Sums of squares for a spin-½ chain with XIZ, XZX and Z terms

Each site n ∈ ℤ has a spin ½, with Pauli matrices Xₙ, Yₙ, Zₙ, and

H = Σₙ [−XₙZₙ₊₂ + XₙZₙ₊₁Xₙ₊₂ + Zₙ].

Bound the ground-state energy per site, e, by writing H as a constant plus squares.

Bounds are rounded outwards (lower ones down, upper ones up). Gaps come from the printed numbers.

Term by term, e ≥ −3. Anticommuting terms do better: (−X₁Z₃ + X₁Z₂X₃ + Z₁)² = 3, so e ≥ −√3 ≥ −1.733.

A square A†A has a nonnegative mean, and a Pauli string's lies in [−1, 1]. Write ≃ for equality once summed over translates.
A = 9 + 4Z₂ − 2X₁Z₂ − 5X₂Z₄ + 5X₂Z₃X₄ has A†A = 151 − 16X₁ + 72Z₂ − 36X₁Z₂ − 90X₂Z₄ + 90X₂Z₃X₄ ≃ 151 − 16X₁ + 72Z₁ − 36X₁Z₂ − 90X₁Z₃ + 90X₁Z₂X₃.
B = 3 − 8X₁ − 3Z₂ + 4Z₃ − 3X₁Z₂ − 4Z₂X₃ − 4X₁X₃ − 4X₁Z₃ has B†B = 155 − 62X₁ + 30Z₂ + 88X₃ + 88Z₃ + 62X₁Z₂ − 88X₁Z₃ + 88X₁Z₂X₃ ≃ 155 + 26X₁ + 118Z₁ + 62X₁Z₂ − 88X₁Z₃ + 88X₁Z₂X₃.
The summand of H is then ≃ 0.00709 A†A + 0.00412 B†B − 1.70919 + 0.00632 X₁ + 0.00336 Z₁ − 0.0002 X₁Z₂ + 0.00066 X₁Z₃ − 0.00066 X₁Z₂X₃, so e ≥ −1.72039, after subtracting the sizes of the leftover strings.

Matrix-product states of bond dimension χ give e ≤ −1.6322 (χ = 2), −1.63880 (χ = 4) and −1.63885 (χ = 8 to 32). From its unrounded means, the best has ⟨A†A⟩ = 6.887 and ⟨B†B⟩ = 6.67. With their weights these contribute 0.0488 + 0.0275 = 0.0763 to its excess of about 0.0815 over −1.72039, and the leftover strings the rest. The best product state found has −1.57501, which puts the correlation energy at about 0.06384. Gaps to −1.63885 below are fractions of that.

A semidefinite program finds the best squares built from all strings, of limited length, in a window of sites, with leftover terms of H bounded by their size:

most factors | most sites spanned | window | strings | e ≥ | gap | time
1 | 1 | 4 | 13 | −2.415 | 12× | 0.02 s
1 | 1 | 12 | 37 | −2.368 | 11× | 0.04 s
2 | 2 | 4 | 40 | −1.676 | 58% | 0.04 s
2 | 2 | 10 | 112 | −1.656 | 27% | 0.4 s
2 | 3 | 6 | 100 | −1.6421 | 5.1% | 0.3 s
3 | 3 | 4 | 112 | −1.656 | 27% | 0.2 s
3 | 3 | 6 | 208 | −1.63969 | 1.3% | 3 s
2 | 3 | 10 | 184 | −1.6411 | 3.5% | 3 s

So −1.63969 ≤ e ≤ −1.63885. The lower bound comes from the row (3, 3, 6), by a separate certificate that is not printed. The row (2, 3, 6) falls from −1.6421 to −1.6461 when the squares may not use Xₙ anywhere, −1.6451 without Yₙ, −1.6446 without XₙYₙ₊₂, −1.6444 without Zₙ, −1.6439 without ZₙXₙ₊₁, −1.6433 without XₙXₙ₊₂, −1.6431 without XₙYₙ₊₁ and −1.6426 without XₙXₙ₊₁. Other strings, which it uses no more than these, were not tested.

uncertified mean | best row's optimum | trial state
XₙZₙ₊₂ | 0.469 | 0.468
XₙZₙ₊₁Xₙ₊₂ | −0.464 | −0.463
Zₙ | −0.706 | −0.708
Xₙ | −0.647 | −0.649
XₙZₙ₊₁ | 0.547 | 0.548